A metal ion with 3 nuclei, in a field

An electron spin 1/2 has H = 100 Sᶻ + Σ A S·I (model values, MHz) with 2 × ¹⁴N (I = 1, A = 15) and 1 × ⁵¹V (I = 7/2, A = −24). Bound the lowest energy E at M = Sᶻ + Σ Iᶻ = −2, 0 and 4.

Bounds are rounded outwards (lower ones down, upper ones up), and the pieces' minima and the coefficients in Hψ/ψ are rounded down. Gains and percentages come from the printed bounds.

A star of bonds has no sign problem, so by Perron–Frobenius each group's total spin K is maximal in the lowest state, K = (2, 7/2). Give each a piece A S·K + βSᶻ − μm, with m = Sᶻ + Kᶻ. These sum to H − μM if Σβ = 100 + μ, and then E ≥ μM + the sum of their minima. Their lower Breit–Rabi levels are −A/4 − μm − ½√(A²(K+½)² + 2Aβm + β²), or AK/2 ± β/2 − μm in the stretched states m = ±(K+½). With μ = 0, β = (100, 0) gives E ≥ −66.810 − 42.000 = −108.81 at every M.

Barta's bound is E ≥ min Hψ/ψ for any ψ > 0, with the off-diagonal elements made negative. View a group as 2K qubits with n up, and take ψ = Π zⁿ. To the diagonal energy, flip-flops add −Σ|A|z(2K − n)/2 with the electron up, and −Σ|A|n/(2z) with it down.

M = −2. The basis state Sᶻ = −1/2, Kᶻ = (2, −7/2) gives E ≤ −(100 + 15×2 + 24×7/2)/2 = −107. With μ = −6.5 the minima are:
  A = 15, β = 129.5, at m = 3/2: −3.75 + 9.75 − ½√(37.5² + 5827.5 + 129.5²) ≥ −71.467
  A = −24, β = −36, at m = −4 (stretched): −42 + 18 − 26 ≥ −50.000
So E ≥ −71.467 − 50.000 + 13 = −108.467. With z = (4.26, 0.564), Hψ/ψ is at least:
  electron up, Σn = 3: −98.176 + 39.45n₁ − 5.232n₂, least at (0, 3): −113.872
  electron down, Σn = 4: −77 − 9.261n₁ − 9.277n₂, least at (0, 4): −114.108
So E ≥ −114.108 by Barta. Diagonalizing 9 states certifies [−108.46321, −108.46320], with ⟨Kᶻ⟩ ≈ (1.96, −3.47).

M = 0. The basis state Sᶻ = −1/2, Kᶻ = (2, −3/2) gives E ≤ −(100 + 15×2 + 24×3/2)/2 = −83. With μ = 6.7 the minima are:
  A = 15, β = 23.7, at m = 3/2: −3.75 − 10.05 − ½√(37.5² + 1066.5 + 23.7²) ≥ −41.343
  A = −24, β = 83, at m = −2: 6 + 13.4 − ½√(96² + 7968 + 83²) ≥ −58.178
So E ≥ −41.343 − 58.178 = −99.521. With z = (2.29, 2.29), Hψ/ψ is at least:
  electron up, Σn = 5: −184.06 + 24.675n₁ + 15.48n₂, least at (0, 5): −106.66
  electron down, Σn = 6: −77 − 10.776n₁ + 6.759n₂, least at (4, 2): −106.586
So E ≥ −106.66 by Barta. Diagonalizing 10 states certifies [−94.557, −94.556], with ⟨Kᶻ⟩ ≈ (1.90, −1.47).

M = 4. The basis state Sᶻ = −1/2, Kᶻ = (2, 5/2) gives E ≤ −(100 + 15×2 − 24×5/2)/2 = −35. With μ = 15 the minima are:
  A = 15, β = 1, at m = 3/2: −3.75 − 22.5 − ½√(37.5² + 45 + 1²) ≥ −45.305
  A = −24, β = 114, at m = 2: 6 − 30 − ½√(96² − 10944 + 114²) ≥ −77.076
So E ≥ −45.305 − 77.076 + 60 = −62.381. With z = (4.41, 4.38), Hψ/ψ is at least:
  electron up, Σn = 9: −423.22 + 40.575n₁ + 40.56n₂, least at (2, 7): −58.15
  electron down, Σn = 10: −77 − 9.201n₁ + 9.26n₂, least at (4, 6): −58.244
So E ≥ −58.244 by Barta. Diagonalizing 5 states certifies [−55.9051, −55.9050], with ⟨Kᶻ⟩ ≈ (1.89, 2.43).

Each bound's distance from the upper end of E's enclosure, relative to that end's gain below the basis state. The last two bounds optimize a log ψ that is quadratic in the n's:
M | gain | pieces | Barta | quadratic, lower | quadratic, upper
−2 | 1.4632 | 0.26% | 386% | −108.46369 (0.033%) | −108.46306 (<0.01%)
0 | 11.556 | 43% | 105% | −96.21 (14%) | −94.543 (0.11%)
4 | 20.905 | 31% | 11% | −55.9051 (<0.01%) | −55.9050 (<0.01%)